Which operators carry a lower bound: 6 electrons in 5 orbitals of nitric acid with its O1–N bond stretched to 1.95 Å

Nitric acid (HNO₃, SMILES O[N+](=O)[O-], with its heavy atoms numbered from the left), with its O1–N bond stretched from 1.39 to 1.95 Å. Bond lengths in Å: O1–H 0.97. We keep 6 electrons in 5 localized RHF/6-31G orbitals, and freeze the other 26. Filled in the mean field: 1 = σ(O1–H), 2 = σ(O1–N), 3 = p(O3). Empty: 4 = σ*(O1–N), 5 = σ*(O1–H).

Let a_p and b_p remove an up and a down electron from orbital p, and E_pq = a_p†a_q + b_p†b_q. Then H = Σ h_pq E_pq + ½ Σ (pq|rs) (E_pq E_rs − δ_qr E_ps) is defined by these rounded integrals, with h_pq = h_qp and (pq|rs) = (qp|rs) = (rs|pq). Any others are set to zero. That can drop small repulsion integrals, apart from their mean field, which we add to h. With that and the rounding, this H is only a model of the active space. Energies are in millihartree.
h11 = −3187, h22 = −2774, h33 = −2387, h44 = −2356, h55 = −1908, h12 = −93, h13 = −9, h14 = −57, h15 = −285, h23 = 65, h24 = −116, h25 = 3, h34 = −91, h35 = 1, h45 = −36
(11|11) = 844, (11|22) = 442, (11|33) = 222, (11|44) = 448, (11|55) = 700, (22|22) = 593, (22|33) = 313, (22|44) = 536, (22|55) = 379, (33|33) = 721, (33|44) = 342, (33|55) = 207, (44|44) = 529, (44|55) = 383, (55|55) = 664
(12|12) = 27, (14|14) = 29, (15|15) = 178, (23|23) = 17, (24|24) = 190, (25|25) = 12, (34|34) = 57, (45|45) = 15
(11|12) = −8, (11|14) = 8, (11|15) = 100, (11|23) = 48, (11|24) = 161, (11|25) = 11, (11|34) = 71, (11|35) = 11, (11|45) = −14, (22|12) = 26, (22|13) = 7, (22|14) = 18, (22|15) = 86, (22|23) = −7, (22|24) = −46, (22|25) = −12, (22|34) = 65, (33|12) = 14, (33|13) = 7, (33|14) = 6, (33|15) = 11, (33|23) = −29, (33|24) = −63, (33|34) = −120, (33|35) = −17, (33|45) = 7, (44|12) = 17, (44|13) = 6, (44|14) = 12, (44|15) = 101, (44|24) = −11, (44|25) = −12, (44|34) = 53, (44|45) = −7, (55|12) = −18, (55|15) = 13, (55|23) = 38, (55|24) = 126, (55|25) = 14, (55|34) = 55, (55|35) = 10, (55|45) = −16
(12|13) = 8, (12|14) = 27, (12|15) = 13, (12|25) = 8, (12|45) = 14, (13|14) = 8, (13|15) = 6, (13|45) = 5, (14|15) = 5, (14|25) = 12, (14|35) = 5, (14|45) = 16, (15|23) = 18, (15|24) = 61, (15|25) = −18, (15|34) = 27, (15|45) = −8, (23|24) = 52, (23|34) = 8, (24|34) = 19, (24|45) = −11, (25|45) = 11, (34|35) = 5

E₀ is the lowest energy of this finite-basis H for 6 electrons with total spin 0. ⟨H⟩ is linear in the moments γ_pq = ⟨E_pq⟩ and Γ(pq|rs) = ⟨E_pq E_rs⟩ − δ_qr γ_ps, the spin-free one- and two-electron reduced density matrices (RDMs). As H is real, we can take the state to be real, with γ_pq = γ_qp and Γ(pq|rs) = Γ(rs|pq) = Γ(qp|sr). Minimizing ⟨H⟩ over all values of the moments that meet a chosen set of necessary conditions is a semidefinite program, and gives a lower bound (the variational 2-RDM method, or bootstrap).

Our operators are the excitations E_pq, the triplet excitations M_pq = √6 b_p†a_q, the singlet pairs S_pq = b_q a_p + b_p a_q, the triplet pairs T_pq = √6 a_q a_p, the hole pairs S† and T†, and c_p = √2 a_p and c†. The square roots only clear fractions. Averaging a state over all directions of its spin leaves γ and Γ unchanged, so we always do so, for trial states too. Then γ and Γ determine the averages of our operators' products. Normal ordering gives
⟨M_pq†M_rs⟩ = 3δ_pr γ_qs − Γ(qp|rs) − 2Γ(qs|rp)
⟨S_pq†S_rs⟩ = Γ(pr|qs) + Γ(ps|qr)
For holes, add 2δ_pq w_rs + 2δ_rs w_pq − δ_ps w_rq − δ_rq w_ps to each Γ(pq|rs), where w = δ − γ.

The N-representability conditions that we impose are:
- Sum rules, two for the number of electrons and one for the total spin: R = Σ γ_pp − 6, R_pq = Σ_r Γ(pq|rr) − 5γ_pq and V_pq = Σ_r Γ(pr|rq) + γ_pq are zero.
- Box bounds: 0 ≤ γ_pp ≤ 2, 0 ≤ Γ(pp|qq) ≤ 4, and any other γ is within ±1 and Γ within ±2.
- ⟨A†A⟩ ≥ 0 for each single operator A above.
- The square O†O has ⟨O†O⟩ ≥ 0 for every real combination O of the operators in a chosen basis, so that their moment matrix ⟨A†B⟩ is positive semidefinite. It has a block for each type of operator, and the constant 1 counts as type E. Complete blocks give the P (S, T), Q (S†, T†) and G (E, M) conditions.

This H is small enough to diagonalize, so we do that first. To make a trial state, we take the main kets of the exact lowest state, and optimize and round their amplitudes. This trial state, which we don't normalize, gives an upper bound. In its kets, pq creates the singlet pair a_p†b_q† + a_q†b_p†, and pp creates a_p†b_p†.
ψ = 200|11 22 33⟩ − 45|11 33 44⟩ − 17|22 33 55⟩ + 12|11 23 44⟩ − 11|11 22 44⟩ + 4|33 44 55⟩ + 3|12 33 45⟩ − 3|15 22 34⟩ − 3|15 24 33⟩ + 2|11 24 33⟩ − 2|11 33 45⟩ − 2|12 33 55⟩ − 2|15 22 33⟩ − 2|22 33 44⟩ − |11 22 45⟩ + |11 23 45⟩ − |14 22 35⟩ + |15 22 44⟩ + |22 44 55⟩ − |23 44 55⟩
Its energy is U ≈ −10788.450, and its correlation energy, counted from its first ket, is 70. The orbitals hold 1.98, 1.89, 1.99, 0.12 and 0.02 electrons. By the gap we mean U minus the lower bound, and by a gain or loss a rise or fall of the lower bound. We also use E₀ to judge our progress and decide when to stop.

We start with all 111 operators in the basis. The bound is then −10791.035, and the gap is 2.585. Adding the T1 and T2 conditions as well, ⟨O†O + OO†⟩ ≥ 0 for every cubic O, would leave 0.393. The question is which of our operators the bound needs, if we let the gap grow to a limit of about 6.46. Choices are made before rounding, and ties or very near ties are broken arbitrarily. Gains, losses and computed bounds follow from the rounded gaps, so a very small gain or loss shows as zero. Moments, matrix entries, weights and other diagnostics are each rounded from unrounded values, so they can disagree in the last digits, or show as zero when small. Numbers are computed in floating point unless they are called proved. Proved bounds are rounded outwards, and the windows between them come from the printed numbers, as do percentages. By the minimizer we mean the optimal moments, taken near their analytic centre if they aren't unique.

Leaving aside the smallest blocks:
block | operators | gap without it | gap with no other block
E | 26 | 63.2 | 63.9
M | 25 | 4.44 | 797
S | 15 | 3.04 | 3258
S† | 15 | 13.04 | 2662
T | 10 | 2.585 | 8467
T† | 10 | 2.736 | 8204

The dual solution is a certificate: it writes ⟨H⟩ as the bound plus nonnegative terms, such as weighted squares. A term's slack is its value in ψ, so the slacks add up to the gap and show where the bound, or ψ, falls short. In a tight certificate, an operator's square can therefore have a large weight only if the operator nearly annihilates ψ. A certificate's split into squares isn't unique, so squares that we quote in different places can come from different splits.

These are some of the certificate's main squares:
weight | operator | slack
495 | E15 + 0.14 E44 + 0.14 E11 − 0.49 + … | 0.25
285 | E55 + 0.99 E11 − 0.36 E12 − 1.97 + … | 0.50
155 | E24 + 0.24 E42 + 0.21 E12 − 0.41 + … | 0.31
94 | M44 + 0.78 M33 + 0.63 M22 + 0.35 M24 + … | 0.32
77 | M15 − 0.2 M25 + 0.18 M34 + 0.16 M24 + … | 0.11
32 | M34 − 0.72 M24 + 0.46 M33 − 0.14 M14 + … | 0.02
14 | S44 + 0.36 S45 + 0.23 S22 + 0.13 S23 + … | 0.05
11 | M24 − 0.35 M32 + 0.29 M22 − 0.23 M42 + … | 0.02
Since E15 puts an electron into the nearly full σ(O1–H), it nearly annihilates ψ, and its square averages to only 0.020 there.
The sum E11 + E55 counts the electrons in σ(O1–H) and σ*(O1–H) together, and that number fluctuates much less than its parts: its variance is 0.00089 in ψ, against 0.033 for E55 alone.
To see why E24 and E42 go together, note that E24|11 33 44⟩ = E42|11 22 33⟩. These kets have amplitudes −45 and 200 in ψ, so they cancel in E24 + 0.23 E42. Its square averages to 0.011 in ψ, against 0.11 for E24 alone.

Losses from leaving out sum rules instead: the R_pp → 0.000; the other R_pq → 0.000; the spin rules → 0.067; all but R → 0.224.

We first remove the whole of blocks T, c and c†, which leaves a gap of 2.585. We then try removing each operator in turn, and drop E33, M11, M35, M45, S14, S15, S25, S34, S35 and S13†, which add little. That leaves a gap of 2.612. From here we remove one operator at a time. Removing an operator is like adding an infinite ε to its diagonal entry in the moment matrix. As ε grows, the bound falls at the rate Z, the operator's diagonal entry in the certificate's Gram matrix. But Z shrinks as other operators take over, at first over the range r = −Z/(dZ/dε). So Zr is a rough guide to the loss. It is usually too low, and far too low if the others can't take over fully. One extra solve gives Z and r for every operator, from the interior-point solver's Hessian on the central path at a barrier weight of gap/200. The first time, we try every removal by solving again. After that we try the four with the least Zr, five at random, and those that lost least when last tried. We take the one that loses least, and the tables show it with a random sample of the others that we tried.

Next we remove these, with the gap after each: T13† → 2.618; M21 → 2.625; T25† → 2.631; S13 → 2.640; M23 → 2.649; S23 → 2.662; S33 → 2.667; M41 → 2.676; S25† → 2.692; T45† → 2.707; T23† → 2.718; T12† → 2.733; E53 → 2.758.

With 68 operators left, the gap is 2.758. We try 11 removals, and show 6.
operator | Z | r | Zr | loss
E15 | 471 | 0.054 | 25 | 32.5
E45 | 35 | 0.011 | 0.39 | 1.11
M22 | 48 | 0.0046 | 0.22 | 0.28
M53 | 0.011 | 3.8 | 0.042 | 0.063
S14† | 4.0 | 0.0075 | 0.030 | 0.029
S35† | 3.4 | 0.015 | 0.051 | 0.27
We remove S14†, which puts a singlet pair into σ(O1–H) and σ*(O1–N). That makes the constant matter more: its loss rises from 1.96 to 2.81.
The new minimizer has Γ(11|24) = 0.020 (0.030 in ψ; coefficient 322 in ⟨H⟩, counting every term with this moment) and Γ(14|25) = −0.017 (0.000 in ψ; coefficient 24 in ⟨H⟩). For A = S12†, B = S14†, C = S11† and D = S45†,
⟨A†A⟩ = 2 − γ11 − γ22 + Γ(11|22) + Γ(12|21) = 0.00699
⟨A†B⟩ = −γ24 + Γ(11|24) + Γ(12|41) = −0.00249, ⟨B†B⟩ = 2 − γ11 − γ44 + Γ(11|44) + Γ(14|41) = 0.0086
⟨A†C⟩ = −2γ12 + 2Γ(11|12) = −0.0031, ⟨B†C⟩ = −2γ14 + 2Γ(11|14) = −0.0027, ⟨C†C⟩ = 4 − 4γ11 + 2Γ(11|11) = 0.035
⟨A†D⟩ = Γ(14|25) + Γ(15|24) = −0.1095, ⟨B†D⟩ = −γ15 + Γ(14|45) + Γ(15|44) = 0.014, ⟨C†D⟩ = 2Γ(14|15) = −0.018, ⟨D†D⟩ = 2 − γ44 − γ55 + Γ(44|55) + Γ(45|54) = 1.870
So O = A + 0.2B + 0.1C + 0.06D has ⟨O†O⟩ = −0.00033, against 0.0017 in ψ.

Next we remove these, with the gap after each: T14† → 2.828; T35† → 2.859.

With 65 operators left, the gap is 2.859. We try 10 removals, and show 9.
operator | Z | r | Zr | loss
E11 | 289 | 0.0074 | 2.1 | 20.47
E13 | 2.0 | 0.015 | 0.030 | 0.044
E15 | 470 | 0.053 | 25 | 37.3
E34 | 38 | 0.0023 | 0.087 | 1.67
E35 | 8.6 | 0.0035 | 0.030 | 0.16
M13 | 0.57 | 0.059 | 0.034 | 0.070
M31 | 1.3 | 0.038 | 0.049 | 0.087
M52 | 0.019 | 2.7 | 0.051 | 0.056
S24 | 1.0 | 0.029 | 0.029 | 0.065
We remove E13, which moves an electron from p(O3) to σ(O1–H).

With 64 operators left, the gap is 2.903. We try 12 removals, and show 6.
operator | Z | r | Zr | loss
E41 | 0.074 | 1.1 | 0.081 | 0.14
M14 | 1.9 | 0.019 | 0.036 | 0.11
M52 | 0.019 | 2.8 | 0.053 | 0.056
M54 | 0.22 | 0.22 | 0.048 | 0.077
S24 | 1.0 | 0.029 | 0.029 | 0.077
S45 | 4.4 | 0.011 | 0.048 | 0.067
We remove M52, which moves an electron from σ(O1–N) to σ*(O1–H) and flips its spin.

With 63 operators left, the gap is 2.959. We try 10 removals, and show 6.
operator | Z | r | Zr | loss
E21 | 8.7 | 0.056 | 0.49 | 1.20
E35 | 9.1 | 0.0032 | 0.029 | 0.17
M12 | 1.9 | 0.031 | 0.059 | 0.07
M13 | 0.74 | 0.066 | 0.049 | 0.16
M31 | 1.1 | 0.037 | 0.041 | 0.06
M53 | 0.010 | 4.1 | 0.041 | 0.06
We remove M53, which moves an electron from p(O3) to σ*(O1–H) and flips its spin.

Next we remove T34†, which leaves a gap of 3.06.

With 61 operators left, the gap is 3.06. We try 10 removals, and show 6.
operator | Z | r | Zr | loss
E35 | 12 | 0.0034 | 0.041 | 0.19
M13 | 0.72 | 0.058 | 0.042 | 0.16
M31 | 1.2 | 0.035 | 0.042 | 0.06
M44 | 63 | 0.010 | 0.63 | 0.57
S22 | 0.058 | 1.3 | 0.075 | 0.20
S24 | 0.94 | 0.028 | 0.026 | 0.06
We remove M31, which moves an electron from σ(O1–H) to p(O3) and flips its spin.
The new minimizer has Γ(33|44) = 0.218 (0.211 in ψ) and Γ(14|33) = 0.008 (0.000 in ψ; coefficient 12 in ⟨H⟩). For A = M34, B = M24, C = M31 and D = M43,
⟨A†A⟩ = 3γ44 − 2Γ(33|44) − Γ(34|43) = 0.0427
⟨A†B⟩ = −2Γ(23|44) − Γ(24|43) = 0.1020, ⟨B†B⟩ = 3γ44 − 2Γ(22|44) − Γ(24|42) = 0.318
⟨A†C⟩ = 3γ14 − Γ(13|34) − 2Γ(14|33) = −0.0092, ⟨B†C⟩ = −Γ(13|24) − 2Γ(14|23) = 0.0018, ⟨C†C⟩ = 3γ11 − 2Γ(11|33) − Γ(13|31) = 0.034
⟨A†D⟩ = −3Γ(34|34) = 0.330, ⟨B†D⟩ = −3Γ(24|34) = 0.350, ⟨C†D⟩ = −3Γ(13|43) = 0.000, ⟨D†D⟩ = 3γ33 − 2Γ(33|44) − Γ(34|43) = 5.63
So O = A − 0.3B + 0.3C − 0.04D has ⟨O†O⟩ = −0.0017, against 0.0042 in ψ.

With 60 operators left, the gap is 3.12. We try 10 removals, and show 8.
operator | Z | r | Zr | loss
E35 | 11 | 0.0031 | 0.034 | 0.16
E43 | 1.8 | 1.7 | 3.1 | 8.48
M12 | 1.6 | 0.031 | 0.050 | 0.07
M13 | 0.69 | 0.059 | 0.041 | 0.14
M44 | 61 | 0.010 | 0.61 | 0.54
M54 | 0.29 | 0.22 | 0.064 | 0.09
S24 | 1.0 | 0.029 | 0.029 | 0.07
S15† | 20 | 0.0074 | 0.15 | 0.19
We remove S24, which takes a singlet pair from σ(O1–N) and σ*(O1–N).
The new minimizer has Γ(25|45) = −0.0094 (0.000 in ψ; coefficient 22 in ⟨H⟩), Γ(11|11) = 1.98, Γ(12|14) = 0.001, Γ(15|15) = −0.176, Γ(22|44) = 0.034, Γ(24|42) = −0.014 and Γ(55|55) = 0.0169. For O = S55 + 0.6 S24 + 0.1 S11,
⟨O†O⟩ = 2Γ(55|55) + 0.36[Γ(22|44) + Γ(24|42)] + 0.02Γ(11|11) + 2.4Γ(25|45) + 0.4Γ(15|15) + 0.24Γ(12|14) = 0.0338 + 0.0072 + 0.0396 − 0.0226 − 0.0704 + 0.0002 = −0.0122, against 0.0080 in ψ.

Next we remove M54, which leaves a gap of 3.26.

With 58 operators left, the gap is 3.26. We try 14 removals, and show 7.
operator | Z | r | Zr | loss
E35 | 14 | 0.0033 | 0.046 | 0.18
M12 | 1.5 | 0.037 | 0.056 | 0.08
M25 | 3.4 | 0.021 | 0.071 | 0.20
S11 | 0.48 | 0.62 | 0.30 | 0.50
S45 | 4.8 | 0.014 | 0.067 | 0.12
S23† | 88 | 0.0030 | 0.26 | 0.13
T15† | 32 | 0.0044 | 0.14 | 0.24
We remove M12, which moves an electron from σ(O1–N) to σ(O1–H) and flips its spin.
The new minimizer has this moment matrix. For A = M32, B = M22 and C = M12,
⟨A†A⟩ = 3γ22 − 2Γ(22|33) − Γ(23|32) = 0.0229
⟨A†B⟩ = −3Γ(22|23) = 0.02565, ⟨B†B⟩ = 3γ22 − 3Γ(22|22) = 0.0296
⟨A†C⟩ = −Γ(12|23) − 2Γ(13|22) = 0.0045, ⟨B†C⟩ = −3Γ(12|22) = −0.0052, ⟨C†C⟩ = 3γ22 − 2Γ(11|22) − Γ(12|21) = 0.044
So O = A − 0.9B − 0.2C has ⟨O†O⟩ = −0.0012, against 0.0025 in ψ.

Next we remove these, with the gap after each: S23† → 3.46; E41 → 3.58.

With 55 operators left, the gap is 3.58. We try 20 removals, and show 6.
operator | Z | r | Zr | loss
E21 | 10 | 0.065 | 0.65 | 3.10
E35 | 17 | 0.0040 | 0.068 | 0.38
M13 | 0.86 | 0.064 | 0.055 | 0.17
M14 | 4.0 | 0.042 | 0.17 | 0.36
S22 | 0.072 | 1.2 | 0.086 | 0.27
S33† | 154 | 0.041 | 6.3 | 6.38
We remove M13, which moves an electron from p(O3) to σ(O1–H) and flips its spin. That makes the constant matter more: its loss rises from 8.49 to 11.40.
The new minimizer has Γ(13|43) = 0.013 (0.000 in ψ; coefficient 0 in ⟨H⟩) and Γ(33|44) = 0.220 (0.211 in ψ). For A = M34, B = M13 and C = M24,
⟨A†A⟩ = 3γ44 − 2Γ(33|44) − Γ(34|43) = 0.046
⟨A†B⟩ = −3Γ(13|43) = −0.039, ⟨B†B⟩ = 3γ33 − 2Γ(11|33) − Γ(13|31) = 0.047
⟨A†C⟩ = −2Γ(23|44) − Γ(24|43) = 0.105, ⟨B†C⟩ = −2Γ(12|43) − Γ(13|42) = 0.006, ⟨C†C⟩ = 3γ44 − 2Γ(22|44) − Γ(24|42) = 0.32
So O = A + 0.7B − 0.3C has ⟨O†O⟩ = −0.022, against 0.034 in ψ.

With 54 operators left, the gap is 3.75. We try 10 removals, and show 6.
operator | Z | r | Zr | loss
1 | 1429 | 0.00063 | 0.90 | 11.40
M22 | 52 | 0.011 | 0.57 | 0.80
S12 | 0.16 | 1.1 | 0.18 | 0.24
S22 | 0.073 | 1.3 | 0.095 | 0.26
S45 | 5.2 | 0.016 | 0.083 | 0.16
T15† | 27 | 0.0056 | 0.15 | 0.23
We remove S45, which takes a singlet pair from σ*(O1–N) and σ*(O1–H).
The new minimizer has Γ(45|55) = 0.005 (−0.001 in ψ; coefficient −32 in ⟨H⟩) and Γ(15|25) = 0.034 (0.019 in ψ; coefficient −36 in ⟨H⟩). For A = S55, B = S45, C = S11 and D = S12,
⟨A†A⟩ = 2Γ(55|55) = 0.0353
⟨A†B⟩ = 2Γ(45|55) = 0.0098, ⟨B†B⟩ = Γ(44|55) + Γ(45|54) = 0.013
⟨A†C⟩ = 2Γ(15|15) = −0.353, ⟨B†C⟩ = 2Γ(14|15) = −0.027, ⟨C†C⟩ = 2Γ(11|11) = 3.95
⟨A†D⟩ = 2Γ(15|25) = 0.067, ⟨B†D⟩ = Γ(14|25) + Γ(15|24) = −0.100, ⟨C†D⟩ = 2Γ(11|12) = 0.00, ⟨D†D⟩ = Γ(11|22) + Γ(12|21) = 1.88
So O = A − 0.8B + 0.1C − 0.1D has ⟨O†O⟩ = −0.0094, against 0.0057 in ψ.

With 53 operators left, the gap is 3.91. We try 10 removals, and show 8.
operator | Z | r | Zr | loss
E12 | 54 | 0.021 | 1.1 | 34.2
E22 | 38 | 0.0085 | 0.32 | 6.24
E51 | 5.1 | 1.7 | 8.7 | 13.81
E55 | 279 | 0.015 | 4.2 | 209.7
M14 | 1.5 | 0.030 | 0.045 | 0.08
S12 | 0.091 | 1.1 | 0.10 | 0.12
S35† | 3.1 | 0.018 | 0.056 | 0.33
T15† | 25 | 0.0054 | 0.14 | 0.24
We remove M14, which moves an electron from σ*(O1–N) to σ(O1–H) and flips its spin.
The new minimizer has Γ(13|44) = −0.010 (−0.001 in ψ; coefficient 12 in ⟨H⟩) and Γ(33|44) = 0.222 (0.211 in ψ). For A = M34, B = M14, C = M42 and D = M43,
⟨A†A⟩ = 3γ44 − 2Γ(33|44) − Γ(34|43) = 0.048
⟨A†B⟩ = −2Γ(13|44) − Γ(14|43) = 0.020, ⟨B†B⟩ = 3γ44 − 2Γ(11|44) − Γ(14|41) = 0.032
⟨A†C⟩ = −3Γ(24|34) = 0.357, ⟨B†C⟩ = −3Γ(14|24) = −0.05, ⟨C†C⟩ = 3γ22 − 2Γ(22|44) − Γ(24|42) = 5.61
⟨A†D⟩ = −3Γ(34|34) = 0.344, ⟨B†D⟩ = −3Γ(14|34) = −0.06, ⟨C†D⟩ = 3γ23 − 2Γ(23|44) − Γ(24|43) = −0.01, ⟨D†D⟩ = 3γ33 − 2Γ(33|44) − Γ(34|43) = 5.61
So O = A − 0.6B − 0.07C − 0.07D has ⟨O†O⟩ = −0.017, against 0.0046 in ψ.

With 52 operators left, the gap is 3.99. We try 10 removals, and show 8.
operator | Z | r | Zr | loss
E52 | 0.21 | 1.8 | 0.38 | 0.70
M33 | 46 | 0.012 | 0.55 | 0.82
S12 | 0.094 | 1.2 | 0.11 | 0.13
S22 | 0.071 | 1.3 | 0.092 | 0.26
S12† | 26 | 0.0079 | 0.21 | 0.67
S24† | 42 | 0.0031 | 0.13 | 0.61
S35† | 3.1 | 0.018 | 0.056 | 0.32
T24† | 29 | 0.0057 | 0.17 | 0.24
We remove S12, which takes a singlet pair from σ(O1–H) and σ(O1–N).
The new minimizer has Γ(15|25) = 0.043 (0.019 in ψ; coefficient −36 in ⟨H⟩) and Γ(15|15) = −0.176 (−0.168 in ψ; coefficient 178 in ⟨H⟩). For A = S55, B = S11, C = S44 and D = S12,
⟨A†A⟩ = 2Γ(55|55) = 0.0346
⟨A†B⟩ = 2Γ(15|15) = −0.3525, ⟨B†B⟩ = 2Γ(11|11) = 3.95
⟨A†C⟩ = 2Γ(45|45) = −0.0048, ⟨B†C⟩ = 2Γ(14|14) = −0.137, ⟨C†C⟩ = 2Γ(44|44) = 0.25
⟨A†D⟩ = 2Γ(15|25) = 0.086, ⟨B†D⟩ = 2Γ(11|12) = 0, ⟨C†D⟩ = 2Γ(14|24) = 0.04, ⟨D†D⟩ = Γ(11|22) + Γ(12|21) = 1.88
So O = A + 0.1B + 0.1C − 0.05D has ⟨O†O⟩ = −0.0019, against 0.0048 in ψ.

Next we remove these, with the gap after each: S22 → 4.37; S15† → 4.54.

With 49 operators left, the gap is 4.54. We try 12 removals, and show 6.
operator | Z | r | Zr | loss
E21 | 12 | 0.067 | 0.80 | 3.31
E32 | 56 | 0.010 | 0.56 | 1.31
M24 | 37 | 0.017 | 0.63 | 1.45
S11 | 0.24 | 0.48 | 0.12 | 0.07
S44 | 0.29 | 0.24 | 0.070 | 0.07
S24† | 20 | 0.0024 | 0.048 | 0.57
We remove S11, which takes a singlet pair from σ(O1–H).
The new minimizer has Γ(45|45) = −0.017 (0.002 in ψ; coefficient 15 in ⟨H⟩), Γ(14|14) = −0.08 (−0.02 in ψ; coefficient 29 in ⟨H⟩), Γ(11|11) = 1.98, Γ(15|15) = −0.179, Γ(44|44) = 0.12 and Γ(55|55) = 0.0167. For O = S55 + 0.2 S44 + 0.1 S11,
⟨O†O⟩ = 2Γ(55|55) + 0.08Γ(44|44) + 0.02Γ(11|11) + 0.8Γ(45|45) + 0.4Γ(15|15) + 0.08Γ(14|14) = 0.0334 + 0.0096 + 0.0396 − 0.0136 − 0.0716 − 0.0064 = −0.0090, against 0.011 in ψ.

Next we remove these, with the gap after each: S44 → 4.61; S55 → 4.61; T15† → 4.85; T24† → 4.85.

With 44 operators left, the gap is 4.85. We try 10 removals, and show 7.
operator | Z | r | Zr | loss
E21 | 9.4 | 0.063 | 0.59 | 3.03
E23 | 5.5 | 0.025 | 0.14 | 2.10
M32 | 11 | 0.041 | 0.45 | 0.38
M44 | 77 | 0.027 | 2.1 | 0.84
S24† | 20 | 0.0027 | 0.054 | 0.60
S35† | 3.0 | 0.021 | 0.063 | 0.31
S55† | 0.94 | 1.2 | 1.1 | 2.22
We remove S35†, which puts a singlet pair into p(O3) and σ*(O1–H). That makes the constant matter more: its loss rises from 18.25 to 60.6.

With 43 operators left, the gap is 5.16. We try 9 removals, and show 8.
operator | Z | r | Zr | loss
E23 | 7.2 | 0.024 | 0.17 | 2.26
E31 | 35 | 0.013 | 0.46 | 134.5
E55 | 318 | 0.021 | 6.7 | 425
M25 | 4.6 | 0.033 | 0.15 | 0.53
M32 | 10 | 0.044 | 0.44 | 0.40
S24† | 23 | 0.0027 | 0.062 | 0.59
S44† | 3.1 | 0.31 | 1.0 | 62.8
S45† | 0.21 | 1.6 | 0.34 | 1.81
We remove M32, which moves an electron from σ(O1–N) to p(O3) and flips its spin. That makes the constant matter more: its loss rises from 60.6 to 215.4.

With 42 operators left, the gap is 5.56. We try 9 removals, and show 5.
operator | Z | r | Zr | loss
E44 | 71 | 0.025 | 1.8 | 109.3
M24 | 47 | 0.023 | 1.1 | 1.28
S12† | 16 | 0.0053 | 0.085 | 0.42
S24† | 50 | 0.0060 | 0.30 | 0.55
S45† | 0.19 | 1.8 | 0.34 | 1.78
We remove S12†, which puts a singlet pair into σ(O1–H) and σ(O1–N).

Every removal that we try now would take the gap past our limit, so we stop. A check of all the removals shows that the cheapest, of M25, would raise it to 6.49. We end with these 41 operators, for which the bound is −10794.43 and the gap is 5.98:
Block E: all but E13, E33, E41 and E53
Block M: M15, M22, M24, M25, M33, M34, M42, M43, M44, M51, M55
Block S†: S11†, S22†, S24†, S33†, S34†, S44†, S45†, S55†

Losses don't add. Two operators that can stand in for each other lose more together than the sum, and two that need each other lose less. We try a random 40 of the 559 pairs that share an orbital or a block. These are the three that lose most relative to the sum, the two that lose least, and three more at random:
A | B | without A | without B | without both
E21 | S22† | 3.01 | 1.83 | 58.5
E24 | M24 | 114.4 | 1.47 | 227.7
E25 | M55 | 58.2 | 0.58 | 61.1
E35 | E52 | 173.3 | 1.68 | 175.5
M15 | M22 | 5.11 | 0.68 | 7.89
M24 | M55 | 1.47 | 0.58 | 1.93
M34 | S33† | 0.72 | 6.06 | 18.52
M55 | S55† | 0.58 | 2.53 | 2.74

The sum-of-squares certificate for the conditions that we chose, rounded to rational numbers and verified in exact arithmetic, proves E₀ ≥ −10794.43. These are some of its main squares:
weight | operator | slack
480 | E15 + 0.16 E44 + 0.14 E24 − 0.35 + … | 0.6
331 | E11 + 0.98 E55 + 0.53 E24 − 2.2 + … | 0.5
121 | S11† + 0.11 S24† + 0.09 S55† + 0.09 S22† + … | 0.5
112 | E24 + 0.24 E12 + 0.23 E42 − 0.17 + … | 0.3
45 | M24 − 0.64 M34 − 0.19 M42 − 0.17 M33 + … | 0.1
23 | S22† + 0.23 S44† − 0.1 S34† + … | 0.1
The sum E11 + E55 counts the electrons in σ(O1–H) and σ*(O1–H) together, and that number fluctuates much less than its parts: its variance is 0.00089 in ψ, against 0.032 for E11 alone.

With the trial state, we have proved −10794.43 ≤ E₀ ≤ −10788.44, a window of 5.99, or 8.6% of ψ's correlation energy. Our earlier diagonalization gave E₀ ≈ −10788.83, so the lower bound is off by 5.60 and the upper by 0.39.